Sum-rule bounds on the Van Vleck susceptibility of cis-diphosphene

cis-Diphosphene, HPPH, is a chain H–P–P–H with dihedral angle τ (0° is cis), with its middle bond along z, lying in the yz plane when planar. It has P–H = 1.43 Å, P–P = 2.05 Å, ∠HPP = 100° and τ = 0°. Ĥ is the Coulomb Hamiltonian of 10 electrons (22 more are frozen) in 10 orbitals: 5b₂² 6a₁² 6b₂² 7a₁² 2b₁² of Hartree–Fock (RHF) in aug-cc-pVDZ, and the 5 virtual combinations spanning their coupled response to a magnetic field along z. Its rounded integrals define a finite-basis problem, not the continuum one. Energies are in Eh, with totals counted from E(RHF) = −682.612 Eh. The Fock levels are 5b₂ −0.718 (70% on P), 6a₁ −0.549 (60% on P), 6b₂ −0.403 (72% on P), 7a₁ −0.398 (100% on P), 2b₁ −0.353 (100% on P), v₁ 0.009 (100% on P), v₂ 0.153, v₃ 0.376, v₄ 0.390 and v₅ 0.606. Percentages are uncertified weights of orbitals on sets of like atoms and, below, of vectors in excitations i → a of the RHF determinant (only the largest are listed).

ψ is the lowest of 4936 ¹A₁ states (in C₂v). An excited state n, at ω above it, has strength s = |⟨n|L_z|ψ⟩|², with the electrons' angular momentum taken about the centre of nuclear charge. Bound ξ_zz = ½Σs/ω in atomic units, from the sums m_k = Σsωᵏ, which are expectation values in ψ, and a sharp floor under ω. Bounds are rounded outwards. Widths are taken from the printed bounds; other table entries, intermediate steps and diagnostics use unrounded values.

L_z takes ψ into 4836 excited ¹B₁ states, as 37% 6b₂ → v₁, 17% 6b₂ → v₅ and 15% 6a₁ → v₄. The lowest (80% 6b₂ → v₁) has ω ≥ Δ = 0.153. Both ψ and Δ come from an untimed diagonalization, and are then verified. The sums are m₀ = 4.16495, m₁ = 2.01964, m₂ = 1.42550 and m₃ = 1.18588. Putting every ω at Δ gives Unsöld's ξ_zz ≤ ½m₀/Δ = 2.0825/0.153 ≈ 13.7. The mean is a₁ = m₁/m₀ = 0.48491, so by convexity ξ_zz ≥ 2.0825/0.48491 ≈ 4.29. With the variance b₁² = m₂/m₀ − a₁² ≈ 0.10712, the worst case is a 2×2 matrix with elements a₁, b₁ and a* that has one level at Δ. That needs a* = 0.153 + 0.10712/(0.48491 − 0.153) ≈ 0.4757, so ξ_zz ≤ 2.0825/(0.48491 − 0.10712/0.4757) ≈ 8.02. From m₃ the true element is a₂ ≈ 0.6238, and 2.0825/(0.48491 − 0.10712/0.6238) ≈ 6.64 is a lower bound again. In general the sums through m_2k fix k Lanczos steps, and ξ_zz = ½m₀/(a₁ − b₁²/(a₂ − b₂²/…)). As the derivatives of 1/ω alternate in sign, this is too low when cut off after a_k (Gauss), and too high when closed by the a* that puts a pole at Δ (Radau):
k | a_k | b_k | a* | ξ_zz ≥ | ≤ | width/middle
1 | 0.4849 | 0.3273 | 0.4757 | 4.29 | 8.02 | 61%
2 | 0.6238 | 0.2932 | 0.7337 | 6.64 | 7.62 | 14%
3 | 1.096 | 0.4805 | 0.7896 | 7.21 | 7.51 | 4.1%
4 | 1.485 | 0.6858 | 0.8290 | 7.34 | 7.45 | 1.5%
5 | 1.365 | 0.7949 | 1.332 | 7.387 | 7.433 | 0.62%
6 | 1.769 | 0.7837 | 1.559 | 7.414 | 7.430 | 0.22%
7 | 2.252 | 0.9457 | 1.444 | 7.4237 | 7.4288 | 0.069%
8 | 2.394 | 1.082 | 1.385 | 7.4261 | 7.4282 | 0.028%

The 8 steps take 130 ms. At k = 2, Gauss puts the rounded strengths 2.515 at 0.220 and 1.650 at 0.889, and Radau 1.818 at 0.153, 1.716 at 0.623 and 0.630 at 1.066. The uncertified spectrum's main lines are 1.58 at 0.154 (80% 6b₂ → v₁), 0.516 at 0.282 (72% 2b₁ → v₂) and 0.520 at 0.743 (22% 6b₂ → v₅). Radau's pole at Δ gives 78% of its bound, and the real level 69% of ξ_zz. The upper side has 19% of the unrounded slack.

For comparison, coupled Hartree–Fock with all electrons and all of aug-cc-pVDZ gives ξ_zz = 7.94 (uncertified).